Delsarte–Yudin and Cohn–Woo three-point bounds for 7 particles on the sphere S² with the logarithmic repulsion −ln r

N = 7 classical particles lie on the unit sphere in ℝ³, and r is the chord between two. The energy E sums −ln r over all 21 pairs, and E₀ is its minimum.

Bounds are rounded outwards (lower ones down, upper ones up). The percentages that pairs and triples leave or close come from the printed bounds, and shares of the slack are rounded so that they add up.

With t = x·y = 1 − r²/2, a pair has f(t) = −½ ln(2 − 2t). The zonal polynomials of S² are P₁ = t, P₂ = (3t² − 1)/2, P₃ = (5t³ − 3t)/2, P₄ = (35t⁴ − 30t² + 3)/8, … By the addition theorem, each structure factor S_k = 1 + (2/7) Σ_pairs P_k(t) is a sum of squares. For h = Σ c_k P_k,
E = 24.5 c₀ − 3.5 h(1) + Σ_pairs (f − h) + 3.5 Σ_(k≥1) c_k S_k,
so E₀ ≥ 24.5 c₀ − 3.5 h(1) if h ≤ f and c₁, c₂, … ≥ 0.

Where should h touch f? The uniform moments are ⟨t^j⟩ = 0, 1/3, 0, 1/5, … If S₁ to S_m vanished, a particle's 6 partners would have Σ t^j = 7⟨t^j⟩ − 1 = −1, 4/3, −1, 2/5, … up to j = m. Rule m, the Gauss or Radau quadrature for these sums, puts w partners at each root t of a polynomial. As f's derivatives are nonnegative, its Hermite interpolant there is an h ≤ f. Each has c_k ≥ 0, and proves E₀ ≥ 3.5 Σ w f. The last column is the rule's own 1 + Σ w P_(m+1)(t), which no real configuration can make negative. All entries are calculated from the unrounded t and w.
m | polynomial | t (w) | f(t) | lower bound | S_(m+1)
1 | 6t + 1 | −1/6 (6) | −0.4236 | −8.897 | −1.8
2 | (t + 1)(15t − 1) | −1 (1.31), 1/15 (4.69) | −0.6931, −0.3121 | −8.305 | −0.78
3 | 9t² + 6t − 1 | −0.805 (1.94), 0.138 (4.06) | −0.6418, −0.2723 | −8.2260 | 1.8
At m = 4, the rule has a root outside (−1, 1). Rule 3 has S₅ = 2.7, S₆ = −0.56, S₇ = 0.48, S₈ = 1.3, S₉ = 1.7. Imposing S_k ≥ 0 up to k = 16 gives −8.2234.

For an explicit h of degree 3, round the nodes to −0.8, −0.8, 0.1, 0.1 (doubled where h is tangent). Calculated unrounded and shown to 6 decimals, f's divided differences are
order 0: −0.640467, −0.640467, −0.293893, −0.293893
order 1: 0.277778, 0.385082, 0.555556
order 2: 0.119227, 0.189415
order 3: 0.077987
h = −0.640467 + 0.277778(t + 0.8) + 0.119227(t + 0.8)² + 0.077987(t + 0.8)²(t − 0.1)
= −0.346931 + 0.505974t + 0.236208t² + 0.077987t³
= −0.268195 + 0.552767 P₁ + 0.157472 P₂ + 0.031195 P₃.
Here f − h = (t + 0.8)²(t − 0.1)² f⁽⁴⁾(ξ)/24 ≥ 0, h(1) = 0.473239 and E₀ ≥ −8.228.

Could real particles follow rule 3? Call its shells A, B. The polynomials ℓ_a = Σ ℓ_ak P_k that are 1 on shell a and 0 on the others are 0.1464 − 1.0607 P₁, 0.8536 + 1.0607 P₁. Sums of their products would be uniform averages, so a pair in shell c, at t, would carry 7 Σ ℓ_ak ℓ_bk P_k(t)/n_k − ℓ_a(1)δ_bc − ℓ_b(1)δ_ac triangles with the other sides a and b, where n_k = 1, 3 counts harmonics. The table uses the unrounded t and ℓ.
ab on c | Gram determinant | count
AA on A | −1.985 | −0.134
AB on A | −0.135 | 1.073
BB on A | 0.284 | 2.987
AA on B | −0.135 | 0.513
AB on B | 0.284 | 1.427
BB on B | 0.948 | 1.634
The count is negative for AA on A. The count is positive, although a negative determinant forbids the triangle, for AB on A and AA on B. About one particle, each of its B partners would see others at azimuthal cosines −0.84 (×1.427), 0.121 (×1.634), so (from the unrounded values) their structure factors on S¹ would start 0, 0, 0.63, 1.5, 3.31, −1.58, first negative at k = 6.

For three distinct particles x, y, z let u = x·y, v = x·z, p = y·z − uv and q = (1 − u²)(1 − v²). The zonal polynomials of the azimuths about x become Q₀ = 1, Q₁ = p, Q₂ = 2p² − q, Q₃ = 4p³ − 3pq, Q₄ = 8p⁴ − 8p²q + q², Q₅ = 16p⁵ − 20p³q + 5pq², … Averaged over triples, M_k[i, j] = 5⟨u^i v^j Q_k⟩ + ⟨u^(i+j) (1 − u²)^k⟩ is positive semidefinite, by the same addition theorem, and the Gram determinant requires q ≥ p². A semidefinite program adds this up to total degree D, and interval arithmetic verifies its bound.
D | moments | nearest shells t (w) with w > 0.06, uncertified | lower bound | seconds
6 | 22 | −1 (0.4), −0.75 (1.4), 0.02 (2.4), 0.25 (1.7) | −8.2058 | 0.1
8 | 40 | −1 (0.2), −0.82 (1.3), −0.24 (1.1), 0.13 (2.4), 0.32 (0.9) | −8.19017 | 0.1
10 | 66 | −1 (0.3), −0.8 (1.2), −0.45 (0.4), −0.04 (1.8), 0.25 (2.2) | −8.18610 | 0.6
12 | 101 | …, −0.83 (1), −0.65 (0.4), −0.2 (0.7), 0.04 (1.8), 0.28 (1.8) | −8.18437 | 2.2
14 | 146 | …, −0.73 (0.5), −0.35 (0.3), −0.04 (1.7), 0.2 (1.6), 0.32 (0.7) | −8.18382 | 8.9
16 | 203 | …, −0.55 (0.3), −0.17 (0.7), 0.03 (1.6), 0.24 (1.2), 0.32 (0.7) | −8.183366 | 29

The best of 1000 numerical descents has, numerically, the point group D5h and 2 kinds of site (5 + 2). Its pairs lie at t = −1 (×1), −0.809 (×5), 0 (×10), 0.309 (×5), where f = −0.6931, −0.6430, −0.3466, −0.1618 (at the unrounded t). Its verified energy gives −8.183366 ≤ E₀ ≤ −8.182477. Random positions average −4.056, so the correlation energy (the amount that the upper bound saves) is 4.126. Pairs alone leave 0.99% of the correlation energy. Triples close 43.0% of that at D = 6, 81.2% at D = 8, 91.1% at D = 10, 95.4% at D = 12, 96.7% at D = 14 and 97.8% at D = 16, leaving 0.022%.

At D = 8 the gain over pairs (uncertified) falls to 95% without M₀, 37% without M₁, 50% without M₂ and 87% without M₃. It stays above 95% without any one of q ≥ p² and M₄. At D = 16, S₁ to S₇ are 0, 0.018, 0.096, 2.0, 1.7, 0.39, 0.57 in the relaxed optimum (where 0 means under 10⁻⁴) and 0, 0.036, 0, 2.1, 1.8, 0.027, 0.81 in the trial. On the trial, the certificate's slack comes from M₀ (38%), M₂ (29%), penalized triangles (26%), M₄ (7%) and smaller terms (under 1%). No pair's slack can exceed the gap, so interval bounds on it show that a ground state has every r ≥ 0.48.